Eight spin-½ electrons on Haldane's sphere at 2l = 12 with V₀ and V₁ repulsion, total spin 2

N = 8 spin-½ electrons share the 13 orbitals of one Landau level on a sphere, a finite shell with l = 6. That is the value 2l = 2 N − 4 of the Haldane–Rezayi ν = 1/2 state. With n_m the number of pairs of angular momentum 2l − m (spin triplets for odd m, singlets otherwise), and Haldane's pseudopotentials V_m as coefficients,
H = n₀ + 0.1 n₁.
Bound the lowest energy E with total spin S = 2.

Bounds are rounded outwards (lower ones down, upper ones up), and the certificate's constant down. Gaps come from the printed numbers, and the shares of the excess are rounded to sum to 100%.

The 13 numbers n_m ≥ 0 sum to 28, of which S(S + 1)/2 + 3N(N − 2)/8 = 21 are triplets. Spread evenly over the pair states they give 2.542, the mean energy of all 111,540 states with S = S_z = 2. The best S = 2 vector in 6,030 occupation states (0.6 s) gives E ≤ 0.434. Gaps to the upper bound are given as shares of the 2.108 gained below that mean.

Minimizing ⟨H⟩ over mean n_m, under conditions that every state obeys, bounds E from below. The rank-k density multipole has the square G_k = 8 + 2 Σ R_k(m) n_m ≥ 0, where the 6j symbol in R_k(m) = 13(−1)^m{6 6 12−m; 6 6 k} makes it a polynomial in x = (12 − m)(13 − m)/84 − 1: R₁ = x, R₂ = (84 x² + x − 28)/55. The spin density gives G′_k = 24 + 2 (Σ_triplet − 3 Σ_singlet) R_k n_m ≥ 0.
The G_k with k ≤ 2 leave the bound at the trivial 0.
With G₁, …, G₃ alone, the minimum 0.125 has n₁ ≈ 1.25, n₂ = 7, n₃ ≈ 9.41, n₇ ≈ 6.10 and n₉ ≈ 4.24, where R₃ ≈ −0.393, −0.429, −0.143, 0.325, −0.269 and G₁ = G₂ = G₃ = 0.
Each row gives the bound, and the multipole that its minimum violates most (relative to its constant term), both from unrounded n_m.
conditions | E ≥ | gap | worst multipole | time
G_k, k ≤ 2 | 0.000 | 21% | G₇ = −13 | <1 ms
G_k, k ≤ 3 | 0.125 | 15% | G′₁ = −1.3 | 1 ms
all G_k, G′_k | 0.129 | 14% | all ≥ 0 | 10 ms

A rounded certificate for the full linear program subtracts
0.055 G₁ + 0.052 G₂ + 0.022 G₃ + 0.003 G′₁ + 0.022 (triplets − 21)
from H, leaving the constant −0.64200 and pair energies ≥ 0.02680. So E ≥ 28·0.02680 − 0.64200 ≥ 0.108. The best trial state's excess of 0.326 over that sits, by unrounded values, in G₃ (25%), G₂ (20%), n₄ (15%), G′₁ (15%), n₅ (10%) and n₆ (3%), with the other 12% in smaller terms. The unrounded certificate, which isn't printed, proves the stronger 0.129.

For cubic O, O†O + OO† has no three-body part, so it constrains the n_m too. Its positivity for O = a†a†a† (T1: 30 blocks up to 4×4, 60 ms) leaves the bound as it is. Adding O = a†a†a (T2: 36 blocks up to 13×13, 0.2 s) gives 0.300 (gap 6.4%). In all, 0.300 ≤ E ≤ 0.434, with the lower bound from the run with T2, whose own certificate isn't printed.

The mean n_m for m ≤ 9 at each optimum, and the structure factor from all the unrounded n_m (uncertified):
m | x | spread evenly | linear program | + T1, T2 | best trial
0 | 0.86 | 1.92 | 0 | 0.00 | 0.003
1 | 0.57 | 6.19 | 1.29 | 3.01 | 4.30
2 | 0.31 | 1.62 | 6.87 | 5.17 | 3.83
3 | 0.07 | 5.12 | 9.52 | 6.95 | 5.36
4 | −0.14 | 1.31 | 0 | 0.76 | 1.75
5 | −0.33 | 4.04 | 0 | 3.41 | 4.39
6 | −0.50 | 1.00 | 0 | 0.00 | 0.78
7 | −0.64 | 2.96 | 6.12 | 4.30 | 3.49
8 | −0.76 | 0.69 | 0 | 0.64 | 0.42
9 | −0.86 | 1.88 | 4.07 | 2.85 | 2.43
G_k/8 for k = 1, …, 12, linear program: 0, 0, 0, 0.90, 2.73, 1.04, 0.37, 0.54, 1.01, 0.83, 0.02, 0.48.
+ T1, T2: 0.003, 0.08, 0.28, 0.88, 1.69, 0.96, 0.79, 0.70, 0.71, 0.60, 0.39, 0.61.
Best trial: 0.02, 0.15, 0.47, 0.85, 1.00, 0.93, 0.88, 0.80, 0.72, 0.66, 0.58, 0.52.

The same conditions, spin by spin:
S | E ≥ | E ≤
0 | 0.256 | 0.378
1 | 0.270 | 0.387
2 | 0.300 | 0.434
3 | 0.356 | 0.485
4 | 0.478 | 0.531
The ground state must have S ≤ 3. A Zeeman term −B S_z forces S = 4 when B > 0.175, and can't when 0 ≤ B < 0.030.